Barta bounds for the 3dδ level of PO²²⁺ at R = 0.6

An electron in ℝ³ has H = −½Δ − 15/r_A − 8/r_B in atomic units, with A and B fixed 0.6 apart. With ξ = (r_A+r_B)/0.6 and η = (r_B−r_A)/0.6, 3dδ is ρ²e^(2iφ)f(ξ)g(η), in cylindrical ρ and φ, where f has no node and g has no node. We enclose its energy E without any integral.

Bounds are rounded outwards (lower ones down, upper ones up). Gaps come from the printed bounds.

The atomic ψ = ρ²e^(2iφ)exp(−5r_A) has Hψ/ψ = −25/2 − 8/r_B, which has no floor. With both cusps, ρ²e^(2iφ)exp(−5r_A − (8/3)r_B) has Hψ/ψ = −289/18 − (40/3)cos θ, where AB subtends θ at the electron, so −529/18 ≤ E ≤ −49/18.

For E = −(50/9)p², 2r_Ar_B(H−E) acts on fg as the sum of
X = −(ξ²−1)∂² − 6ξ∂ + p²(ξ²−1) − 13.8ξ and Y = −(1−η²)∂² + 6η∂ + p²(1−η²) − 4.2η.
X's lowest eigenvalue α and Y's lowest β grow with p and cancel at 3dδ, so α + β ≥ 0 at some p proves E ≥ −(50/9)p². By Barta's inequality they lie within the ranges of Xf/f and Yg/g for positive trial functions.

From below, take p = 2.05, t = (ξ−1)/(ξ+1) in [0,1), and f = (ξ+1)^(0.37) e^(−2.05ξ)h(t). Then Xf/f has the term (4.1×3.37 − 13.8)ξ ≥ 0.017, and the rest is −2.627 − 0.8769t − [t(1−t)²h″ + (3 − 9.46t − 1.74t²)h′]/h. Put h = exp(∫v dt) with v = 0.08. That makes the rest
−2.867 − 0.1265t + 0.152t² − 0.0064t³,
whose turning and end values are −2.8670 at t = 0, −2.8938 at 0.43 and −2.8479 at 1. Adding the ξ term's 0.017, α ≥ −2.877.
Put g = exp(∫v dη) with v = 0.77 + 0.56η. Then Yg/g = 4.2025 − 4.2η − 4.2025η² − (1−η²)(1.1529 + 0.8624η + 0.3136η²) + 6η(0.77 + 0.56η)
= 3.0496 − 0.4424η − 0.0032η² + 0.8624η³ + 0.3136η⁴,
whose turning and end values are 2.9400 at η = −1, 3.1826 at −0.47, 2.9349 at 0.38 and 3.7800 at 1. So β ≥ 2.934, α + β ≥ 0.057, and E ≥ −(50/9)(2.05)² ≥ −23.35. Here and below, coefficients are shown rounded, but each step and value uses the exact ones.

From above, take p = 2.028, and f = (ξ+1)^(0.4) e^(−2.028ξ)h(t). Then Xf/f has the term (4.056×3.4 − 13.8)ξ ≤ −0.0096, and the rest is −2.8224 − 0.96t − [t(1−t)²h″ + (3 − 9.312t − 1.8t²)h′]/h. Put h = exp(∫v dt) with v = 0.09. That makes the rest
−3.0924 − 0.1300t + 0.1782t² − 0.0081t³,
whose turning and end values are −3.0924 at t = 0, −3.1165 at 0.37 and −3.0523 at 1. Adding the ξ term's −0.0096, α ≤ −3.061.
Put g = exp(∫v dη) with v = 0.84 + 0.37η. Then Yg/g = 4.1128 − 4.2η − 4.1128η² − (1−η²)(1.0756 + 0.6216η + 0.1369η²) + 6η(0.84 + 0.37η)
= 3.0372 + 0.2184η − 0.9541η² + 0.6216η³ + 0.1369η⁴,
whose turning and end values are 1.3800 at η = −1, 3.0509 at 0.13, 2.9686 at 0.71 and 3.0600 at 1. So β ≤ 3.060, α + β ≤ −0.001, and E ≤ −(50/9)(2.028)² ≤ −22.84.

At p = 2.05, α's floor −2.877 becomes −3.49 without the coefficient 0.08. At p = 2.05, β's floor 2.934 becomes −0.84 without the coefficient 0.77 and −0.42 without the coefficient 0.56. Without (ξ+1)^(0.37), Xf/f would fall like −1.5ξ and give no bound.

Tuning p and the polynomials in the two exponents, of the listed degrees in t and η, gives these bounds on E. It starts from a fit to the finite-difference results below. The slack is how far the floors lie under α and β at the true p.
degrees | lower | upper | gap/(−E) | slack under α, β | time
0, 0 | −42.2 | −19.2 | 100% | 0.6, 7 | 2 ms
0, 1 | −29.5 | −22.0 | 32% | 0.6, 3 | 20 ms
1, 2 | −23.24 | −22.91 | 1.4% | 0.002, 0.1 | 70 ms
1, 3 | −23.084 | −23.027 | 0.25% | 0.002, 0.002 | 80 ms
2, 4 | −23.0802 | −23.0736 | 0.029% | 0.0002, 0.002 | 90 ms
3, 6 | −23.077535 | −23.077439 | 0.00042% | <10⁻⁶, 4×10⁻⁵ | 0.1 s
4, 8 | −23.0774752 | −23.0774734 | 7.8×10⁻⁶% | <10⁻⁶, <10⁻⁶ | 0.1 s

Finite differences, uncertified, give E ≈ −23.0775 and α = −β ≈ −3.005. At degree 2, the best Yg/g touches its floor at −1.00 (weight 0.09) and 0.38 (weight 0.91), the weights being the Lagrange multipliers of the search for the highest floor. As a distribution these have ⟨η⟩ = 0.26 and ⟨η²⟩ = 0.22, against the true 0.24 and 0.19.